Bazley's bounds for two anyons with statistics parameter 1/5 in a trap, with inverse-quartic repulsion

Two anyons in a plane gain the phase exp(iπα), α = 1/5, on exchange, and their wavefunction vanishes at contact. They have H = ½(p₁² + p₂² + r₁² + r₂²) + V in oscillator units, with V = 30/r⁴ at distance r. E is the lowest level with relative angular momentum −2 + α and an unexcited centre of mass.

Bounds are rounded outwards (lower ones down, upper ones up). Gaps and other percentages come from the printed numbers.

Write the state as f(r) times the free r^(9/5) exp(−r²/4). On f, H = 19/5 + K + V, and means ⟨…⟩ have the weight r^(23/5) exp(−r²/2). Here Krᵏ = k rᵏ − k(k + 18/5) rᵏ⁻², so Kr² = −56/5 + 2r². ⟨Krᵏ⟩ = 0 gives ⟨r⁻⁴⟩ = 25/144, ⟨r⁻²⟩ = 5/18, ⟨r²⟩ = 28/5, ⟨r⁴⟩ = 1064/25, ⟨r⁶⟩ = 51072/125 and ⟨r⁸⟩ = 2962176/625.

K has eigenfunctions f₀ = 1 and f₁ = 1 − (5/28)r², at 0 and 2, and ⟨f₁²⟩ = ⟨1 − (5/14)r² + (25/784)r⁴⟩ = 1 − 2 + 19/14 = 5/14. If P projects on the first n, Schwarz's inequality gives Bazley's V ≥ P(PV⁻¹P)⁻¹P. K plus this smaller operator is an n × n matrix with all other levels untouched, so its levels are lower bounds. V⁻¹ = r⁴/30 needs
⟨f₀|r⁴|f₀⟩ = ⟨r⁴⟩ = 1064/25
⟨f₀|r⁴|f₁⟩ = ⟨r⁴ − (5/28)r⁶⟩ = 1064/25 − 1824/25 = −152/5
⟨f₁|r⁴|f₁⟩ = ⟨r⁴ − (5/14)r⁶ + (25/784)r⁸⟩ = 1064/25 − 3648/25 + 26448/175 = 1672/35.
Normalized, V⁻¹ ≈ [[1.419, −1.696], [−1.696, 4.459]], which is inverted before rounding.
n = 1 gives the level 30/(1064/25) ≈ 0.705 < 2, so E − 19/5 ≥ 0.704.
For n = 2, inverting and adding K gives [[1.292, 0.491], [0.491, 2.411]], with lowest eigenvalue 1.8515 − √(0.5595² + 0.491²) ≈ 1.107 < 4, so E − 19/5 ≥ 1.107.

From above, ⟨1/r⁴ − (5/28)/r²⟩ = 25/144 − 25/504 = 125/1008 and ⟨1/r⁴ − (5/14)/r² + 25/784⟩ = 25/144 − 25/252 + 25/784 = 125/1176 give the Ritz matrix [[5.208, 6.225], [6.225, 10.929]], with lowest eigenvalue 8.0685 − √(2.8605² + 6.225²) ≈ 1.218. Here are the bounds on E − 19/5, with gaps relative to V's shift of this level, about 1.20.
n | lower | upper | gap
1 | 0.704 | 5.209 | 375%
2 | 1.107 | 1.218 | 9.3%
4 | 1.197 | 1.211 | 1.2%
8 | 1.1993 | 1.2033 | 0.33%
16 | 1.20080 | 1.20111 | 0.026%
32 | 1.2010701 | 1.2010796 | 0.00079%
The last step divides the gap by 0.026/0.00079 ≈ 33, and 22% of the rest is the lower bound's, measured from the middle of the final enclosure. Inner projections and Rayleigh–Ritz on 24 powers of r, odd ones included (0.26 s), give 1.201072133 ≤ E − 19/5 ≤ 1.201072157. Altogether 5.001072133 ≤ E ≤ 5.001072157.